Using the spin of an open shell in a 2-RDM bound: 6 electrons in 6 orbitals of the triplet [CH][SiH]1N=C1F

The triplet C₂H₂FNSi (SMILES [CH][SiH]1N=C1F, with its heavy atoms numbered from the left). Bond lengths in Å: C1–Si 1.76; Si–N 1.88. We keep 6 electrons in 6 localized ROHF/6-31G orbitals of the triplet, and freeze the other 38. Filled in the mean field: 1 = σ(C1–Si), 2 = σ(Si–N). Half filled: 3 = sp(C1), 4 = p(C1). Empty: 5 = σ*(Si–N), 6 = σ*(C1–Si).

H = Σ h_pq E_pq + ½ Σ (pq|rs)(E_pq E_rs − δ_qr E_ps), where E_pq = a_p†a_q + b_p†b_q, and a and b annihilate up and down electrons. Our bounds are for this finite model, defined by these rounded integrals, with h_pq = h_qp, (pq|rs) = (qp|rs) = (rs|pq) and all others zero. Repulsion integrals under 10 were replaced by their mean field. All energies are in millihartree.
h11 = −2801, h22 = −2116, h33 = −2241, h44 = −2199, h55 = −1562, h66 = −1824, h12 = −51, h13 = −77, h14 = −1, h15 = −52, h16 = −222, h23 = −60, h24 = −31, h25 = −59, h26 = 65, h35 = 66, h36 = −13, h45 = −11, h46 = −2, h56 = 81
(11|11) = 617, (11|22) = 263, (11|33) = 459, (11|44) = 472, (11|55) = 310, (11|66) = 508, (22|22) = 568, (22|33) = 210, (22|44) = 209, (22|55) = 434, (22|66) = 284, (33|33) = 574, (33|44) = 481, (33|55) = 244, (33|66) = 403, (44|44) = 526, (44|55) = 242, (44|66) = 411, (55|55) = 394, (55|66) = 318, (66|66) = 461
(13|13) = 51, (14|14) = 58, (15|15) = 14, (16|16) = 108, (25|25) = 101, (26|26) = 11, (34|34) = 37, (35|35) = 17, (36|36) = 25, (46|46) = 21, (56|56) = 27
(11|16) = 93, (11|23) = 22, (11|24) = 11, (11|25) = 49, (11|26) = −23, (11|35) = −26, (11|36) = 12, (11|56) = −10, (22|15) = 27, (22|16) = −35, (22|23) = −34, (22|24) = −20, (22|25) = −84, (22|26) = 13, (22|35) = 22, (22|36) = 12, (22|56) = −40, (33|13) = 54, (33|15) = −10, (33|16) = 106, (33|23) = 27, (33|24) = 13, (33|25) = 22, (33|26) = −17, (33|35) = −63, (33|36) = −16, (33|45) = 12, (44|13) = 23, (44|16) = 111, (44|23) = 22, (44|24) = 16, (44|25) = 24, (44|26) = −16, (44|35) = −44, (44|36) = −15, (44|45) = 13, (55|15) = 13, (55|16) = −32, (55|23) = −14, (55|24) = −11, (55|25) = −20, (55|35) = 15, (55|36) = 17, (55|56) = −20, (66|16) = 65, (66|23) = 14, (66|25) = 41, (66|26) = −17, (66|35) = −20
(12|56) = −10, (13|16) = 17, (13|35) = −16, (13|36) = 11, (13|56) = −16, (14|34) = 21, (14|46) = 24, (15|56) = −16, (16|25) = −10, (16|35) = −26, (16|36) = −16, (23|25) = 15, (25|26) = −16, (25|56) = 10

How cheaply can we narrow the window on the energy E of the lowest triplet, and how much comes from its spin alone? The variational 2-RDM (two-electron reduced density matrix) lower bound, or bootstrap, is a semidefinite program. Its unknowns are the one- and two-body moments (expectation values), and it minimizes ⟨H⟩ under conditions that the true state meets. The moments that it finds, the minimizer, need not be those of any state. They can be taken real, and averaged over spin rotations. For an open shell, averaging over rotations makes the program smaller but the bound weaker. We start with the sum rules ⟨N⟩ = 6, ⟨E_pq N⟩ = 6⟨E_pq⟩ and ⟨S²⟩ = 2, and with ⟨O†O⟩ ≥ 0 for every O that removes two electrons (the P condition), adds two (Q) or moves one (G). Our plan from the start is to take the state with Sz = S in place of the average over rotations. In the first step we compare that with some cheap conditions, and then we set a target for the gap. At each later step we try further conditions, going on to larger ones, up to a limit, if none gains much. We shortlist them by their results, and from that list keep the cheapest that meets the target, or else the cheapest that gains at least nine tenths as much as the best.

For orbital 1, say, α1 = a1†a1, β1 = b1†b1, α1′ = 1 − α1, n1 = E11, m1 = 2 − n1, q1 = n1 − 1, S1 is its spin, and s1 and d1 project on single and double occupation. A configuration lists the number of electrons in each orbital. The upper bound comes from a truncated configuration-interaction (CI) trial state, here CISD (up to two electrons moved from 221100), at −9022.251. Its main configurations, with their weights rounded down, are 221100 98.3%, 201120 0.70%, 021102 0.41%, 121101 0.24%, 121110 0.05%, 120111 0.05%. We build several such states with the help of full CI, which is affordable here, and pick one with a small error. Full CI also guides the search, by showing how much is left to gain. Numbers are computed in floating point unless they are called proved. Proved bounds are rounded outwards. Unproved energies and gains can be off by 1 in their last digit, as we round them so that they add up. Working uses the printed numbers, an expectation value given without working uses the unrounded moments, and a 0 may be a small number rounded.

Step 1. P, Q and G give −9027.822, which leaves a gap of 5.571. We show a few of the moments, rounded, in units of 10⁻⁴. We mostly pick ones that differ a lot from the trial state's, or that a test below depends on.
moment | meaning | trial state | minimizer
d5 | σ*(Si–N) doubly occupied | 72 | 89
m1m2 | holes in σ(C1–Si) times holes in σ(Si–N) | 2 | 185
m1n5 | holes in σ(C1–Si) times electrons in σ*(Si–N) | 14 | 175
S2·S4 | spin correlation of σ(Si–N) and p(C1) | 0 | 32
S4·S5 | spin correlation of p(C1) and σ*(Si–N) | 3 | 38
E61 | an electron from σ(C1–Si) to σ*(C1–Si) | −64 | −86
E61² | a pair from σ(C1–Si) to σ*(C1–Si) | −1275 | −1520
Against the trial state, the minimizer changes the terms of H that move no electrons by +6.60. Among the others, it saves most on moving an electron from σ(C1–Si) to σ*(C1–Si) (−2.75), then a pair from σ(C1–Si) to σ*(C1–Si) (−2.64), then an electron from σ(C1–Si) to σ*(Si–N) (−2.26).

In this step we search separately for inequalities that involve the total spin, and reserve up to two numbered tests for them, even if other kinds of test promise more. To find the other numbered tests, we scan thousands of simple inequalities at the minimizer, and pick a few that it breaks, favouring short ones with a large estimated gain.

(1) While p(C1) holds one electron, the other orbitals have spin ½ or 3/2, to make 1 in all. Then S4·S = ½(S² + S4² − (S − S4)²) is 1 or −½. So S4·S ≤ s4.
⟨S4·S⟩ = ⟨¾ s4 + S1·S4 + S2·S4 + S3·S4 + S4·S5 + S4·S6⟩ = ¾(9984) + (−3) + 32 + 2492 + 38 + (−15) = 10032
⟨s4 − S4·S⟩ = 9984 − 10032 = −48, which is impossible. The trial state gives 21.3. Mixing in 48/69.3 ≈ 69% of the trial state would repair it, so alone it can close at most that much of the gap.

(2) Let T = S4 + S6, the spin of p(C1) and σ*(C1–Si), and R = S − T. They must couple to spin 1, so T·S = ½(S² + T² − R²) is 0 if T² = 0, and otherwise has these ranges: T² = ¾, −½ to 1; T² = 2, −1 to 2. So 4 T² − 3 T·S ≥ 0.
⟨T²⟩ = ⟨¾ s4 + ¾ s6 + 2 S4·S6⟩ = ¾(9984) + ¾(6) + 2(−15) = 7462.5
⟨T·R⟩ = ⟨S1·S4 + S2·S4 + S3·S4 + S4·S5 + S1·S6 + S2·S6 + S3·S6 + S5·S6⟩ = −3 + 32 + 2492 + 38 + (−1) + (−1) + (−3) + 0 = 2554
With T·S = T² + T·R, ⟨4 T² − 3 T·S⟩ = ⟨T² − 3 T·R⟩ = 7462.5 − 3(2554) = −199.5, which is impossible. The trial state gives 50. So alone it can close at most 199.5/249.5 ≈ 80% of the gap.

(3) The spin of p(C1) can couple to σ*(Si–N) only while that holds one electron, and S4·S5 is −¾ in a singlet and ¼ in a triplet. So S4·S5 ≤ ¼ s5.
⟨¼ s5 − S4·S5⟩ = ¼(11) − 38 ≈ −35, which is impossible. The trial state gives 2.1.

Erdahl's T1 condition is ⟨O†O + OO†⟩ ≥ 0 for any sum O of products of three annihilators. The three-body terms cancel. T2 is like T1, but for products of a creator followed by two annihilators. Braces limit O to some orbitals. Three sets in braces give the orbitals for each of O's three factors. We can ask that a few orbitals have a positive reduced density matrix, with only the electron numbers and spins that the other orbitals can complete. Its higher moments are new unknowns, shared with any other condition on those orbitals.
A condition's cost is its number of Lagrange multipliers: one for an equation or inequality, and r(r + 1)/2 for each spin block with r rows, which makes 2034 for P, Q and G. Its least eigenvalue is that of its matrix at the current minimizer, in the moments' units, with a row for each distinct product of operators. Its gain is the rise in the bound when we add it and solve again. A density matrix has a row for each allowed state. Higher moments are chosen to make the least eigenvalue as large as possible, even where kept conditions share them.
Instead of averaging over rotations, we can take the member |ψ⟩ of the multiplet with Sz = S. Its up and down moments are then separate unknowns, the sum rules say that N↑ − 4, N↓ − 2 and S₊ = Σ a_p†b_p annihilate it, and each block has one change in Sz instead of one spin.
To search for good orbitals for a type of condition, we estimate the gains of many choices, solve with up to three of the most promising, and list the best. Other candidates may just take the orbitals of a numbered test. In all we solve with 15 conditions, and list 9.
condition | cost | least eigenvalue | gain
(2) alone | 1 | – | 0.154
(1) alone | 1 | – | 0.081
(1) for every choice of orbitals | 6 | – | 0.197
density matrix of {4,5} | 15 | −18 | 0.061
(2) for every choice of orbitals | 15 | – | 0.288
density matrix of {1,4,6} | 103 | −4.5 | 1.393
T1 on {1,3,4,6} | 220 | −46 | 1.358
T2 on {1,5,6}†{1,3}{3,5,6} | 681 | −53 | 1.769
P, Q and G for Sz = S | 5772 | – | 4.670
Taking Sz = S gains most in this table, but we put a low cap on the others' cost. Adding all of T1 instead would gain 4.421 at a cost of 2695. As planned, we take Sz = S from now on, and the gap falls to 0.901. We set a target of 0.3.

Step 2. The unit is now 10⁻⁵.
moment | meaning | trial state | minimizer
m1m2 | holes in σ(C1–Si) times holes in σ(Si–N) | 16 | 814
m1n6 | holes in σ(C1–Si) times electrons in σ*(C1–Si) | 2052 | 2246
m2q4 | holes in σ(Si–N) times excess electrons in p(C1) | 0 | 48
α2 − β2 | spin density of σ(Si–N) | 8 | 141
α3 − β3 | spin density of sp(C1) | 99726 | 99580

(4) This tests the amplitude for moving a pair from σ(C1–Si) to σ(Si–N) with the T1 operators u = a1b1a6, v = a1a6b6 and w = a2b2a6, writing (u,v) for ⟨u†v + vu†⟩.
(u,u) = ⟨α1β1α6 + α1′β1′α6′⟩ = ⟨α6 + α1′β1′ − α1′α6 − β1′α6⟩ = 734 + 486 − 560 − 635 = 25
(v,v) = ⟨α1α6β6 + α1′α6′β6′⟩ = ⟨α1′ − α1′α6 − α1′β6 + α6β6⟩ = 572 − 560 − 447 + 485 = 50
(w,w) = ⟨α2β2α6 + α2′β2′α6′⟩ = ⟨α6 + α2′β2′ − α2′α6 − β2′α6⟩ = 734 + 820 − 202 − 323 = 1029
(u,v) = ⟨b6†b1α1′ − b6†b1α6⟩ = −140 − (−169) = 29
(u,w) = ⟨a2†b2†b1a1⟩ = 210
(v,w) = ⟨−a1†b6†b2a2⟩ = −36
For O = 6u − 3v − w, (O,O) = 36(25) + 9(50) + 1029 − 36(29) − 12(210) + 6(−36) = −1401, which is impossible. The trial state gives 1414.

(5) X = α4 + β4 − β2′ takes integer values, so X(X − 1) ≥ 0.
⟨½X(X − 1)⟩ = ⟨β2′ − β2′α4 − β2′β4 + α4β4⟩ = 975 − 907 − 97 + 11 = −18, which is impossible. The trial state gives 0.4.

T2′ extends T2 by letting each of its two squares add its own single annihilators, on any of the same orbitals, to O. Spin-resolved P, Q and G count only the part of O|ψ⟩ whose spin equals its Sz = M ≥ 0. With O′ = [S₊, O] and O″ = [S₊, O′], its squared norm is ⟨O†O⟩ − ⟨O′†O′⟩/(2M + 2) + ⟨O″†O″⟩/(2(2M + 2)(2M + 3)).
We solve with 15 conditions, and list 12.
condition | cost | least eigenvalue | gain
density matrix of {2,4} | 26 | – | 0.001
(5) for every choice of orbitals | 30 | – | 0.001
T1 on {1,2,6} | 92 | −35 | 0.032
T2 on {1,2,3}†{2}{5} | 102 | −27 | 0.002
T2 on {4,5} | 116 | −21 | 0.001
(4) for every choice of orbitals | 120 | – | 0.027
density matrix of {1,2,5} | 205 | – | 0.150
T2′ on {1,3}†{2}{1,2,5} | 526 | −54 | 0.017
density matrices of {1,2,5}, {1,2,6} and {1,5,6} | 615 | – | 0.271
spin-resolved P | 906 | −64 | 0.028
spin-resolved Q | 906 | −44 | 0.047
spin-resolved G | 3960 | −139 | 0.155
We keep the density matrices of {1,2,5}, {1,2,6} and {1,5,6}, and the gap falls to 0.630.

Step 3.
moment | meaning | trial state | minimizer
m1m2 | holes in σ(C1–Si) times holes in σ(Si–N) | 16 | 301
q4n5 | excess electrons in p(C1) times electrons in σ*(Si–N) | −1 | 39
α2 − β2 | spin density of σ(Si–N) | 8 | 123
α3 − β3 | spin density of sp(C1) | 99726 | 99605
E41E64 | electrons from σ(C1–Si) to p(C1) and from p(C1) to σ*(C1–Si) | −5675 | −5928

(6) X = α4 + β4 − α5 takes integer values, so X(X − 1) ≥ 0.
⟨½X(X − 1)⟩ = ⟨α5 + α4β4 − α4α5 − β4α5⟩ = 970 + 15 − 907 − 100 = −22, which is impossible. The trial state gives 1.

(7) This tests the amplitude for moving an electron from σ(C1–Si) to σ*(C1–Si) with the T1 operators u = a1a3b4, v = a3a4b6, w = a4a5b6 and x = a1b4a5.
(u,u) = ⟨α1α3β4 + α1′α3′β4′⟩ = ⟨α1′ − α1′α3 − α1′β4 + α3β4⟩ = 73
(v,v) = ⟨α3α4β6 + α3′α4′β6′⟩ = ⟨1 − α3 − α4 − β6 + α3α4 + α3β6 + α4β6⟩ = 572
(w,w) = ⟨α4α5β6 + α4′α5′β6′⟩ = ⟨1 − α4 − α5 − β6 + α4α5 + α4β6 + α5β6⟩ = 131
(x,x) = ⟨α1β4α5 + α1′β4′α5′⟩ = ⟨α1′ − α1′β4 − α1′α5 + β4α5⟩ = 555
(u,v) = ⟨−a4†b6†b4a1⟩ = 221
(u,w) = 0
(u,x) = ⟨a5†a3α1′ − a5†a3β4⟩ = 30
(v,w) = ⟨a5†a3 − a5†a3α4 − a5†a3β6⟩ = 55
(v,x) = 0
(w,x) = ⟨−a4†b6†b4a1⟩ = 221
For O = 4u − 2v + 2w − x, (O,O) = 16(73) + 4(572) + 4(131) + 555 − 16(221) + 16(0) − 8(30) − 8(55) + 4(0) − 4(221) = −565, which is impossible. The trial state gives 447. So alone it can close at most 565/1012 ≈ 56% of the gap.

We solve with 14 conditions, and list 11.
condition | cost | least eigenvalue | gain
(7) alone | 1 | – | 0.009
(7) with any coefficients | 10 | −26 | 0.010
density matrix of {4,5} | 26 | – | 0.006
(6) for every choice of orbitals | 30 | – | 0.004
T2 on {4,5} | 116 | −22 | 0.005
T2′ on {3,5,6}†{4}{4} | 132 | −24 | 0.010
density matrix of {3,4,5} | 205 | – | 0.013
T2 on {4}†{1,3,5}{1,3,5,6} | 504 | −99 | 0.065
spin-resolved Q | 906 | −19 | 0.035
spin-resolved P | 906 | −29 | 0.012
spin-resolved G | 3960 | −109 | 0.117
We keep spin-resolved G, and the gap falls to 0.513.

Step 4.
moment | meaning | trial state | minimizer
m1m2 | holes in σ(C1–Si) times holes in σ(Si–N) | 16 | 239
q3q4 | excess electrons in sp(C1) times excess electrons in p(C1) | 0 | −13
α2 − β2 | spin density of σ(Si–N) | 8 | 79
α3 − β3 | spin density of sp(C1) | 99726 | 99639
E52² | a pair from σ(Si–N) to σ*(Si–N) | −16691 | −17053
Against the trial state, the minimizer changes the terms of H that move no electrons by +1.24. Among the others, it saves most on moving a pair from σ(Si–N) to σ*(Si–N) (−0.37), then a pair from σ(C1–Si) to σ*(C1–Si) (−0.33), then two electrons from σ(C1–Si) and sp(C1) to σ*(Si–N) and σ*(C1–Si) (−0.17).

(8) This tests the amplitude for moving an electron from σ(C1–Si) to sp(C1) with the T1 operators u = a3a4b4, v = a1a4b4 and w = a2a4b4.
(u,u) = ⟨α3α4β4 + α3′α4′β4′⟩ = ⟨1 − α3 − α4 − β4 + α3α4 + α3β4 + α4β4⟩ = 100000 − 99817 − 99885 − 122 + 99709 + 96 + 12 = −7, which is already impossible
(v,v) = ⟨α1α4β4 + α1′α4′β4′⟩ = ⟨α1′ − α1′α4 − α1′β4 + α4β4⟩ = 553 − 550 − 14 + 12 = 1
(w,w) = ⟨α2α4β4 + α2′α4′β4′⟩ = ⟨α2′ − α2′α4 − α2′β4 + α4β4⟩ = 828 − 825 − 13 + 12 = 2
(u,v) = ⟨−a3†a1 + a3†a1α4 + a3†a1β4⟩ = −103 + 102 + (−8) = −9
(u,w) = ⟨−a3†a2 + a3†a2α4 + a3†a2β4⟩ = −(−1) + (−4) + (−3) = −6
(v,w) = ⟨−a2†a1 + a2†a1α4 + a2†a1β4⟩ = −58 + 58 + (−2) = −2
For O = 2u + v + w, (O,O) = 4(−7) + 1 + 2 + 4(−9) + 4(−6) + 2(−2) = −89, which is impossible. The trial state gives 2.1.

We solve with 22 conditions, and list 12. From a long list like this one we also drop some at random, but never the best of all.
condition | cost | least eigenvalue | gain
(8) alone | 1 | – | 0.003
density matrix of {4,5} | 26 | – | 0.004
T2 on {4}†{1,3,5}{1,3,5,6} | 504 | −27 | 0.012
T2′ on {1,6}†{3}{3,5,6} | 526 | −8.2 | 0.001
T1 on {1,3,5,6} | 620 | −25 | 0.047
density matrices of {1,4,5}, {2,4,5}, {3,4,5} and {4,5,6} | 820 | – | 0.013
spin-resolved P | 906 | −5.1 | 0.003
spin-resolved Q | 906 | −4.5 | 0.004
T2′ on {1,2,3,6}†{2}{1,5} | 1262 | −20 | 0.006
T1 on {1,2,3,5,6} | 2660 | −50 | 0.234
T2 on {2,3,5}†{1,5}{1,2,5,6} | 2892 | −10 | 0.005
T2 on {1,2,3,5,6}†{2,5}{2,3,5} | 3320 | −30 | 0.033
The last addition has cut the gain of spin-resolved Q from 0.035 to 0.004. We keep T1 on {1,2,3,5,6}, and the gap falls to 0.279.

That meets the target. All three spin-resolved conditions, in place of our additions, would leave 0.737. Leaving out each addition in turn would lose 0.013, 0.026 and 0.234. So the density matrices of {1,2,5}, {1,2,6} and {1,5,6}, the costliest that the target can spare, could now be dropped, which would save 615 and leave a gap of 0.292. For comparison, P, Q and G for Sz = S would leave 0.226 with all of T1 at a cost of 8610, or 0.179 with all of T2′ at a cost of 109632.

For the conditions that we kept, the Lagrange multipliers write H as a constant plus terms with nonnegative expectation values (a sum-of-squares certificate, too long to print). Rounding them and the trial state, checking in exact arithmetic and rounding the result outwards proves −9022.531 ≤ E ≤ −9022.250.
Evaluating the certificate in the trial state shows where the remaining gap is, rounded so as to add up: 0.014 in P, 0.040 in Q, 0.030 in G, 0.021 in the density matrices of {1,2,5}, {1,2,6} and {1,5,6}, 0.122 in spin-resolved G and 0.052 in T1 on {1,2,3,5,6}. Full CI gives −9022.429, so 0.178 of the gap is the trial state's own error.